Temple–Kato bounds from the top down for a linear rotor in an axial field

(a) A linear rotor has H = L² + V with V = (1/2) cos θ − (1/2) cos²θ, in units of its rotational constant. E₀ < E₁ < … are its levels among functions of θ alone. Starting from a crude lower bound on E₂, enclose E₁ and then E₀.
(b) As in (a), with V = cos θ − (1/2) cos²θ.

Bounds are rounded outwards (lower ones down, upper ones up), and energy variances are rounded up. Gaps and percentages come from the rounded numbers as printed.

(a) Here ∇²ψ = ψ″ + ψ′ cot θ, with weight sin θ. With c = cos θ ∈ [−1, 1], V = c/2 − c²/2.

Without V, level n is n(n + 1). Since
  V + 1 = −c²/2 + c/2 + 1 = (c + 1)(1 − c/2) ≥ 0
min–max gives E₂ ≥ 6 − 1 = 5.

Write η for a state's mean energy and σ² for its variance. For χ = 1/8 + c − c²/8, (H − 2)χ = c⁴/16 − 9c³/16 − c²/16 + c/16. Averaging over the normalized measure, ⟨cⁿ⁺²⟩/⟨cⁿ⟩ = (n + 1)/(n + 3) and odd moments vanish, so ⟨c²⟩ = 1/3, ⟨c⁴⟩ = 1/5, ⟨c⁶⟩ = 1/7 and ⟨c⁸⟩ = 1/9. Then
  ‖χ‖² = ⟨c⁴/64 − c³/4 + 31c²/32 + c/4 + 1/64⟩ = 1/320 + 31/96 + 1/64 = 41/120
  (χ, (H − 2)χ) = ⟨−c⁶/128 + 17c⁵/128 − 35c⁴/64 − 9c³/64 + 7c²/128 + c/128⟩ = −1/896 − 7/64 + 7/384 = −31/336
  ‖(H − 2)χ‖² = ⟨c⁸/256 − 9c⁷/128 + 79c⁶/256 + 5c⁵/64 − 17c⁴/256 − c³/128 + c²/256⟩ = 1/2304 + 79/1792 − 17/1280 + 1/768 = 41/1260
so η₁ = 2 + (−31/336)/(41/120) = 993/574 and σ₁² = (41/1260)/(41/120) − (155/574)² < 0.0224. As (H − E₁)(H − 5) ≥ 0, E₁ ≥ 993/574 − 0.0224/(5 − 993/574) > 1.72311.

Now E₁ ≥ 5/3 serves in Temple's inequality for the lowest level. For ψ = 1 − 7c/24 + c²/8, Hψ = −c⁴/16 + 5c³/24 + 5c²/48 − c/12 − 1/4. With the same moments,
  ‖ψ‖² = ⟨c⁴/64 − 7c³/96 + 193c²/576 − 7c/12 + 1⟩ = 1/320 + 193/1728 + 1 = 301/270
  (ψ, Hψ) = ⟨−c⁶/128 + 17c⁵/384 − 127c⁴/1152 + 193c³/1152 + 7c²/72 − c/96 − 1/4⟩ = −1/896 − 127/5760 + 7/216 − 1/4 = −14561/60480
  ‖Hψ‖² = ⟨c⁸/256 − 5c⁷/192 + 35c⁶/1152 + 31c⁵/576 + 17c⁴/2304 − 35c³/288 − 13c²/288 + c/24 + 1/16⟩ = 1/2304 + 5/1152 + 17/11520 − 13/864 + 1/16 = 29/540
so η = (−14561/60480)/(301/270) = −14561/67424 and σ² = (29/540)/(301/270) − (14561/67424)² < 0.00154. Thus E₀ ≥ −14561/67424 − 0.00154/(5/3 + 14561/67424) > −0.21678.

Since E₀ ≤ −14561/67424, also (H + 14561/67424)(H − E₁) ≥ 0, and χ gives Kato's E₁ ≤ 993/574 + 0.0224/(993/574 + 14561/67424) < 1.74148.

So −0.21678 ≤ E₀ ≤ −0.21596, a gap of 0.10% of the zero-point energy (0.784). Numerically (uncertified) E₀ ≈ −0.216193. On the same scale the lower bound misses it by 0.075%, and the upper by 0.030%. The interval 1.72311 ≤ E₁ ≤ 1.74148, around the numerical 1.728061, is 0.94% of the numerical spacing.

(b) With c = cos θ ∈ [−1, 1], V = c − c²/2.

Without V, level n is n(n + 1). Since
  V + 3/2 = −c²/2 + c + 3/2 = (c + 1)(3/2 − c/2) ≥ 0
min–max gives E₂ ≥ 6 − 3/2 = 9/2.

For χ = 1/4 + c − c²/4, (H − 2)χ = c⁴/8 − 3c³/4 − c²/8 + c/4. Averaging over the normalized measure, ⟨cⁿ⁺²⟩/⟨cⁿ⟩ = (n + 1)/(n + 3) and odd moments vanish, so ⟨c²⟩ = 1/3, ⟨c⁴⟩ = 1/5, ⟨c⁶⟩ = 1/7 and ⟨c⁸⟩ = 1/9. Then
  ‖χ‖² = ⟨c⁴/16 − c³/2 + 7c²/8 + c/2 + 1/16⟩ = 1/80 + 7/24 + 1/16 = 11/30
  (χ, (H − 2)χ) = ⟨−c⁶/32 + 5c⁵/16 − 11c⁴/16 − 3c³/8 + 7c²/32 + c/16⟩ = −1/224 − 11/80 + 7/96 = −29/420
  ‖(H − 2)χ‖² = ⟨c⁸/64 − 3c⁷/16 + 17c⁶/32 + c⁵/4 − 23c⁴/64 − c³/16 + c²/16⟩ = 1/576 + 17/224 − 23/320 + 1/48 = 67/2520
so η₁ = 2 + (−29/420)/(11/30) = 279/154 and σ₁² = (67/2520)/(11/30) − (29/154)² = 659/17787. As (H − E₁)(H − 9/2) ≥ 0, E₁ ≥ 279/154 − (659/17787)/(9/2 − 279/154) = 2233/1242 > 1.79790.

Now E₁ ≥ 7/4 serves in Temple's inequality for the lowest level. For ψ = 1 − c/2 + c²/6, Hψ = −c⁴/12 + 5c³/12 − 1/3. With the same moments,
  ‖ψ‖² = ⟨c⁴/36 − c³/6 + 7c²/12 − c + 1⟩ = 1/180 + 7/36 + 1 = 6/5
  (ψ, Hψ) = ⟨−c⁶/72 + c⁵/9 − 7c⁴/24 + 5c³/12 − c²/18 + c/6 − 1/3⟩ = −1/504 − 7/120 − 1/54 − 1/3 = −779/1890
  ‖Hψ‖² = ⟨c⁸/144 − 5c⁷/72 + 25c⁶/144 + c⁴/18 − 5c³/18 + 1/9⟩ = 1/1296 + 25/1008 + 1/90 + 1/9 = 419/2835
so η = (−779/1890)/(6/5) = −779/2268 and σ² = (419/2835)/(6/5) − (779/2268)² < 0.00519. Thus E₀ ≥ −779/2268 − 0.00519/(7/4 + 779/2268) > −0.34596.

Since E₀ ≤ −779/2268, also (H + 779/2268)(H − E₁) ≥ 0, and χ gives Kato's E₁ ≤ 279/154 + (659/17787)/(279/154 + 779/2268) < 1.82888.

So −0.34596 ≤ E₀ ≤ −0.34347, a gap of 0.21% of the zero-point energy (1.16). Numerically (uncertified) E₀ ≈ −0.344645. On the same scale the lower bound misses it by 0.11%, and the upper by 0.10%. The interval 1.79790 ≤ E₁ ≤ 1.82888, around the numerical 1.808292, is 1.4% of the numerical spacing.